Two bosons in a one-dimensional trap with a point barrier

Two identical bosons A of mass 1 move on a continuous line, each in a harmonic trap with ħ = ω = 1, at whose centre sits a fixed point barrier B. Pairs repel by gδ(x − x′), with g(AA) = 1 and g(AB) = 5. E is the third level of odd parity.

Bounds are rounded outwards (lower ones down, upper ones up). Gaps come from the printed numbers.

In mass-scaled coordinates this is a plane oscillator, where a pair of reduced mass μ makes a δ line of strength γ = g√μ: 1√(1/2) = 0.70711 for AA and 5√1 = 5.0000 for AB. Each ordering fills a wedge of angle φ, with cos²φ = (1/2) × 1/1² = 1/2 (45.00°) for AAB and φ = 90° for ABA. Free levels are 2, 4, 4, 6, 6, 6, 8, 8, …, and hard cores on all three pairs give 3 + 180°/45.00° in AAB, so 4 ≤ E ≤ 7.

In the free states with (3, 0) and (1, 2) quanta along and across AA, √π V = 0.70711 × [[1, 0], [0, 1/2]] + 2 × 5.0000 × [[5/16, 0.1083], [0.1083, 7/16]] ≈ [[3.832, 1.083], [1.083, 4.729]], with eigenvalues 3.108 and 5.453, so first order estimates 4 + 5.453/√π = 7.077, beyond even the hard-core value.

Weinstein weakens each line by letting it act on only n Hermite modes. With G their free resolvent, each negative eigenvalue of 1/γ + G(ε) is a level lifted above ε. Take ε = 4.74 and the mode x exp(−x²/2), which leaves 3.24 for the motion across. On one line G = Γ(−1.37)/2Γ(−0.87) = −0.169038. Between lines whose directions differ by θ, √π G = Σⱼ C(2j, j) 4⁻ʲ cos²ʲ⁻¹θ (cos²θ − 2j sin²θ)/(2j + 2 − ε):
AA and AB, θ = 45.00°: √(1/2) × [−1/2.74 + (1/4)/0.74 − (9/32)/1.26 − (25/128)/3.26 − (245/2048)/5.26 + …], so the whole series gives G = −0.139724
AB and the other AB, θ = 180° − 90.00°: G = 0 at a right angle.
On AA and the normalized sum of the AB modes (whose coupling to AA gains √2), 1/γ + G = [[1.414214 − 0.169038, −0.197600], [−0.197600, 0.200000 − 0.169038 + 0]], with eigenvalues −0.00039 and 1.28. Of three free levels under 4.74, two can stay, so E ≥ 4.74. At 4.79, [[1.281, −0.212], [−0.212, 0.067]] lifts zero of three, too few.

Rayleigh–Ritz with polynomials in each wedge's polar coordinates gives upper bounds. Gaps are relative to the shift from 4, about 1.19.
n | trial functions | lower | upper | gap | time
1 | hard cores | 4.74 | 7.00 | 190% | 70 ms
2 | 12 | 5.09 | 6.69 | 134% | 80 ms
4 | 40 | 5.1828 | 5.1855 | 0.23% | 0.098 s
8 | 84 | 5.18503 | 5.18526 | 0.019% | 0.14 s
16 | 180 | 5.185228 | 5.185258 | 0.0025% | 0.27 s
32 | 288 | 5.1852528 | 5.1852574 | 0.00039% | 0.60 s
So 5.1852528 ≤ E ≤ 5.1852574. Eight modes give 4.796 without AA (whose trial ⟨V⟩ is 0.344) and 4.306 without AB (whose trial ⟨V⟩ is 0.233).

The same methods enclose the other low levels of this symmetry.
level | free | bounds (lower at n = 8) | all cores hard
lowest | 2 | [3.267137, 3.267194] | 1 + 180°/45.00° ≈ 5.000 in AAB
second | 4 | [4.758332, 4.758335] | 1 + 360°/90.00° ≈ 5.000 in ABA
fourth | 6 | [6.715629, 6.715641] | 3 + 360°/90.00° ≈ 7.000 in ABA
fifth | 6 | [7.028865, 7.028870] | 5 + 180°/45.00° ≈ 9.000 in AAB
sixth | 6 | [7.12316, 7.12375] | 1 + 360°/45.00° ≈ 9.000 in AAB

Scaling all couplings:
g(AA), g(AB) | lower at n = 16 | upper
0.1, 0.5 | 4.2608339 | 4.2608343
0.5, 2.5 | 4.819675 | 4.819688
2, 10 | 5.611850 | 5.611893
10, 50 | 6.544018 | 6.544029